A donor with 31 nuclei, in a field

An electron spin 1/2 has H = 70 Sᶻ + Σ A S·I (model values, MHz) with 1 × ³¹P (I = 1/2, A = 20), 6 × ²⁹Si (I = 1/2, A = 5) and 24 × ²⁹Si (I = 1/2, A = 4). Bound the lowest energy E at M = Sᶻ + Σ Iᶻ = −11, 0 and 11.

Bounds are rounded outwards (lower ones down, upper ones up), and the pieces' minima and the coefficients in Hψ/ψ are rounded down. Gains and percentages come from the printed bounds.

A star of bonds has no sign problem, so by Perron–Frobenius each group's total spin K is maximal in the lowest state, K = (1/2, 3, 12). Give each a piece A S·K + βSᶻ − μm, with m = Sᶻ + Kᶻ. These sum to H − μM if Σβ = 70 + 2μ, and then E ≥ μM + the sum of their minima. Their lower Breit–Rabi levels are −A/4 − μm − ½√(A²(K+½)² + 2Aβm + β²), or AK/2 ± β/2 − μm in the stretched states m = ±(K+½). With μ = 0, β = (50, 18, 2) gives E ≥ −31.926 − 17.684 − 26.923 = −76.533 at every M.

Barta's bound is E ≥ min Hψ/ψ for any ψ > 0, with the off-diagonal elements made negative. View a group as 2K qubits with n up, and take ψ = Π zⁿ. To the diagonal energy, flip-flops add −Σ|A|z(2K − n)/2 with the electron up, and −Σ|A|n/(2z) with it down.

M = −11. The basis state Sᶻ = −1/2, Kᶻ = (1/2, 1, −12) gives E ≤ −(70 + 20×1/2 + 5×1 − 4×12)/2 = −18.5. With μ = −2.5 the minima are:
  A = 20, β = 5, at m = 0: −5 − ½√(20² + 5²) ≥ −15.308
  A = 5, β = 15, at m = −5/2: −1.25 − 6.25 − ½√(17.5² − 375 + 15²) ≥ −13.750
  A = 4, β = 45, at m = −17/2: −1 − 21.25 − ½√(50² − 3060 + 45²) ≥ −41.388
So E ≥ −15.308 − 13.750 − 41.388 + 27.5 = −42.946. With z = (1.4, 0.73, 0.51), Hψ/ψ is at least:
  electron up, Σn = 4: −50.93 + 24n₁ + 4.325n₂ + 3.02n₃, least at (0, 0, 4): −38.85
  electron down, Σn = 5: 1.5 − 17.143n₁ − 5.925n₂ − 5.922n₃, least at (1, 4, 0): −39.343
So E ≥ −39.343 by Barta. Diagonalizing 20 states certifies [−33.1682, −33.1681], with ⟨Kᶻ⟩ ≈ (0.11, −1.87, −9.05).

M = 0. The basis state Sᶻ = −1/2, Kᶻ = (1/2, 3, −3) gives E ≤ −(70 + 20×1/2 + 5×3 − 4×3)/2 = −41.5. With μ = −1.3 the minima are:
  A = 20, β = 15.4, at m = 0: −5 − ½√(20² + 15.4²) ≥ −17.622
  A = 5, β = 11, at m = 1/2: −1.25 + 0.65 − ½√(17.5² + 55 + 11²) ≥ −11.581
  A = 4, β = 41, at m = −1/2: −1 − 0.65 − ½√(50² − 164 + 41²) ≥ −33.340
So E ≥ −17.622 − 11.581 − 33.340 = −62.543. With z = (2.1, 2.1, 2.1), Hψ/ψ is at least:
  electron up, Σn = 15: −154.8 + 31n₁ + 7.75n₂ + 6.2n₃, least at (0, 0, 15): −61.8
  electron down, Σn = 16: 1.5 − 14.762n₁ − 3.691n₂ − 2.953n₃, least at (1, 6, 9): −61.985
So E ≥ −61.985 by Barta. Diagonalizing 28 states certifies [−54.3490, −54.3489], with ⟨Kᶻ⟩ ≈ (0.33, 0.58, −0.55).

M = 11. The basis state Sᶻ = −1/2, Kᶻ = (1/2, 3, 8) gives E ≤ −(70 + 20×1/2 + 5×3 + 4×8)/2 = −63.5. With μ = −0.8 the minima are:
  A = 20, β = 32, at m = 0: −5 − ½√(20² + 32²) ≥ −23.868
  A = 5, β = 7.4, at m = 5/2: −1.25 + 2 − ½√(17.5² + 185 + 7.4²) ≥ −10.934
  A = 4, β = 29, at m = 17/2: −1 + 6.8 − ½√(50² + 1972 + 29²) ≥ −30.646
So E ≥ −23.868 − 10.934 − 30.646 − 8.8 = −74.248. With z = (3.93, 8.38, 10.7), Hψ/ψ is at least:
  electron up, Σn = 26: −680.1 + 49.3n₁ + 23.45n₂ + 23.4n₃, least at (0, 2, 24): −71.6
  electron down, Σn = 27: 1.5 − 12.545n₁ − 2.799n₂ − 2.187n₃, least at (1, 6, 20): −71.579
So E ≥ −71.6 by Barta. Diagonalizing 20 states certifies [−68.7204, −68.7203], with ⟨Kᶻ⟩ ≈ (0.46, 2.43, 8.58).

Each bound's distance from the upper end of E's enclosure, relative to that end's gain below the basis state. The last two bounds optimize a log ψ that is quadratic in the n's:
M | gain | pieces | Barta | quadratic, lower | quadratic, upper
−11 | 14.6681 | 67% | 42% | −33.235 (0.46%) | −33.1679 (<0.01%)
0 | 12.8489 | 64% | 59% | −54.50 (1.2%) | −54.3483 (<0.01%)
11 | 5.2203 | 106% | 55% | −68.84 (2.3%) | −68.7196 (0.013%)